Ground-state bootstrap of coupled anharmonic modes

On the whole of ℝ⁴, with ħ = 1, H = ½(p_x² + p_y² + p_z² + p_w²) + V and
  V = −0.5x² + x⁴ − 0.5y² + 0.1y⁴ + z² + 0.1z⁴ − w² + 0.5w⁴ − xyzw + 0.5xy²z + 0.5y²z².
Bound the ground energy E₀ on both sides.

Bounds, including derived ones, are rounded outwards (lower ones down, upper ones up). Widths and growth factors come from the printed numbers.

The ground state is invariant under (y, w) → (−y, −w) and (x, z) → (−x, −z). The partial derivatives of V are
  V_x = 4x³ + 0.5y²z − yzw − x
  V_y = xyz − xzw + 0.4y³ + yz² − y
  V_z = 0.5xy² − xyw + y²z + 0.4z³ + 2z
  V_w = −xyz + 2w³ − 2w
Stationarity, ⟨[H, O]⟩ = 0, gives
  O = xp_x: ⟨p_x²⟩ = 4⟨x⁴⟩ + 0.5⟨xy²z⟩ − ⟨xyzw⟩ − ⟨x²⟩
  O = yp_y: ⟨p_y²⟩ = ⟨xy²z⟩ − ⟨xyzw⟩ + 0.4⟨y⁴⟩ + ⟨y²z²⟩ − ⟨y²⟩
  O = zp_z: ⟨p_z²⟩ = 0.5⟨xy²z⟩ − ⟨xyzw⟩ + ⟨y²z²⟩ + 0.4⟨z⁴⟩ + 2⟨z²⟩
  O = wp_w: ⟨p_w²⟩ = −⟨xyzw⟩ + 2⟨w⁴⟩ − 2⟨w²⟩
  O = xp_z − zp_x: −4⟨x³z⟩ + 0.5⟨x²y²⟩ − ⟨x²yw⟩ + ⟨xy²z⟩ + 0.4⟨xz³⟩ − 0.5⟨y²z²⟩ + ⟨yz²w⟩ + 3⟨xz⟩ = 0
  O = yp_w − wp_y: −⟨xy²z⟩ − ⟨xyzw⟩ + ⟨xzw²⟩ − 0.4⟨y³w⟩ − ⟨yz²w⟩ + 2⟨yw³⟩ − ⟨yw⟩ = 0
So E₀ = ⟨ε⟩, with ε = 3x⁴ + 1.5xy²z − 3xyzw + 0.3y⁴ + 1.5y²z² + 0.3z⁴ + 1.5w⁴ − x² − y² + 2z² − 2w².

Every state has ⟨O†O⟩ ≥ 0, and the ground state also has ⟨O†[H, O]⟩ ≥ 0, as O cannot lower its energy. For O = ∂_x + W, with a polynomial W, these are ⟨P⟩ ≥ 0 and ⟨N⟩ ≥ 0, where
  P = xV_x + W² − W_x, N = ½V_xx − 2WV_x + 0.5|∇W|², and likewise in the other variables.

From below:
  O = ∂_x + 0.7x + 0.6z: P₁ = 4x⁴ + 0.5xy²z − xyzw − 0.51x² + 0.84xz + 0.36z² − 0.7
  O = ∂_y + 0.2y + 0.2w: P₂ = xy²z − xyzw + 0.4y⁴ + y²z² − 0.96y² + 0.08yw + 0.04w² − 0.2
  O = ∂_z + 0.6x + 1.2z: P₃ = 0.5xy²z − xyzw + y²z² + 0.4z⁴ + 0.36x² + 1.44xz + 3.44z² − 1.2
  O = ∂_w + 0.2y + 0.5w: P₄ = −xyzw + 2w⁴ + 0.04y² + 0.2yw − 1.75w² − 0.5
  ε − 0.5P₁ − 0.5P₂ − 0.5P₃ − 0.5P₄ = x⁴ + 0.5xy²z − xyzw + 0.1y⁴ + 0.5y²z² + 0.1z⁴ + 0.5w⁴ − 0.925x² − 1.14xz − 0.54y² − 0.14yw + 0.1z² − 1.145w² + 1.3
This equals −1.1 + Σ vᵀGv, where the positive pivots of G's Gaussian elimination show that it is a sum of squares:
  v = (w², z², yw, y², xz, x², 1), G = [0.5, 0, 0, −0.0255, 0, −0.2155, −0.5725; 0, 0.1, 0, 0.0275, 0, −0.21, 0.05; 0, 0, 0.051, 0, −0.065, 0.087, −0.07; −0.0255, 0.0275, 0, 0.1, 0.1668, −0.0126, −0.27; 0, 0, −0.065, 0.1668, 0.42, 0, −0.57; −0.2155, −0.21, 0.087, −0.0126, 0, 1, −0.4625; −0.5725, 0.05, −0.07, −0.27, −0.57, −0.4625, 2.4], pivots ≈ 0.50, 0.10, 0.051, 0.091, 0.032, 0.23, 0.073
  v = (yz, xw, xy), G = [0.445, −0.435, 0.0832; −0.435, 0.431, −0.087; 0.0832, −0.087, 0.0252], pivots ≈ 0.45, 0.0058, 0.0041
Hence E₀ ≥ −1.1.

From above:
  O = ∂_x + 4.5x: N₅ = −36x⁴ − 4.5xy²z + 9xyzw + 15x² + 9.625
  O = ∂_y + 2.2y: N₆ = −4.4xy²z + 4.4xyzw − 1.76y⁴ − 4.4y²z² + 0.5xz + 5y² + 0.5z² + 1.92
  O = ∂_z + 2.9z: N₇ = −2.9xy²z + 5.8xyzw − 5.8y²z² − 2.32z⁴ + 0.5y² − 11z² + 5.205
  O = ∂_w + 3.1w: N₈ = 6.2xyzw − 12.4w⁴ + 15.4w² + 3.805
  −ε − 0.094N₅ − 0.18N₆ − 0.17N₇ − 0.13N₈ = 0.384x⁴ + 0.208xy²z − 0.43xyzw + 0.0168y⁴ + 0.278y²z² + 0.0944z⁴ + 0.112w⁴ − 0.41x² − 0.09xz + 0.015y² − 0.22z² − 0.002w² − 2.62985
This equals −3.1 + Σ vᵀGv:
  v = (w², z², y², xz, x², 1), G = [0.112, 0, 0, 0, −0.133, −0.001; 0, 0.0944, 0.0035, 0, −0.0203, −0.11; 0, 0.0035, 0.0168, 0.0207, −0.0358, 0.0075; 0, 0, 0.0207, 0.0406, 0, −0.045; −0.133, −0.0203, −0.0358, 0, 0.384, −0.205; −0.001, −0.11, 0.0075, −0.045, −0.205, 0.47015], pivots ≈ 0.11, 0.094, 0.017, 0.015, 0.021, 0.048
  v = (yz, xw, xy), G = [0.271, −0.215, 0.0833; −0.215, 0.266, 0; 0.0833, 0, 0.0716], pivots ≈ 0.27, 0.095, 2.3×10⁻⁴
Hence E₀ ≤ 3.1.

Give weight 1 to x, y, z and w and weight 2 to each momentum. Both conditions, for all O up to a total weight, and stationarity, for products of two such O, form a semidefinite program in the moments. Its least and greatest ⟨H⟩ bound E₀, and its duals are checked exactly. The width between the bounds is relative to the zero-point energy, E₀ − min V ≈ 3.23.

constraints | free moments | lower | upper | width | seconds
⟨V⟩ with position moments only | 25 | −1.9166 | none | — | 0.03
weight 2, without ⟨O†[H, O]⟩ ≥ 0 | 23 | −0.81 | none | — | 0.04
weight 2 (19 operators) | 23 | −0.81 | 2.83 | 1.1 | 0.07
weight 3 (55 operators) | 79 | 1.272 | 1.76 | 0.15 | 0.6
weight 4 (140 operators) | 209 | 1.3150 | 1.379 | 0.020 | 15

Trial states give E₀ ≤ 1.355 (Hartree product) and E₀ ≤ 1.3164 (15 oscillator states a variable).

With constraints left out at weight 3, each bound's distance from the opposite end of the best interval, [1.3150, 1.3164], grows by the factor in brackets:

restriction | lower | upper
momenta appear in no product | 1.265 (×1.2) | 2.48 (×2.6)
⟨O†O⟩ only without momenta | −1.55 (×65) | 2.36 (×2.3)
⟨O†[H, O]⟩ ≥ 0 only to weight 2, stationarity kept | −0.81 (×48) | 2.83 (×3.4)
⟨O†O⟩ only to weight 2 | −0.81 (×48) | 2.74 (×3.2)

The same constraints bound other means. The further columns are uncertified.

mean of | certified at weight 3 | a loose optimum at weight 2, without ⟨O†[H, O]⟩ ≥ 0 | Hartree product state
x² | [0.30, 0.49] | 1.135 | 0.33
y² | [0.8, 2.0] | 3.80 | 1.08
z² | [0.261, 0.356] | 0.70 | 0.27
w² | [0.50, 0.93] | 1.74 | 0.60
x²y² | [0.28, 1.15] | 4.59 | 0.35
z²w² | [0.13, 0.39] | 1.23 | 0.16
yw | [−0.8, 0.5] | −1.59 | 0 within 10⁻⁴
x⁴ | [0.28, 0.53] | 1.337 | 0.28
p_x² | [0.78, 1.04] | 0.35 | 0.80

The loose optimum has ⟨x⁴⟩/⟨x²⟩² = 1.04, while the true ratio is in [1.1, 5.9]. The covariance of x² and y² is in [−0.7, 1.0], which leaves its sign open. O = y − 0.16w + 0.01x²y − 0.02x²w − 0.06xyz has zero mean, ⟨O[H, O]⟩ ≤ 0.5337 and ⟨O²⟩ ≥ 0.8912, so E₁ − E₀ ≤ 0.599 (diagonalization gives 0.388).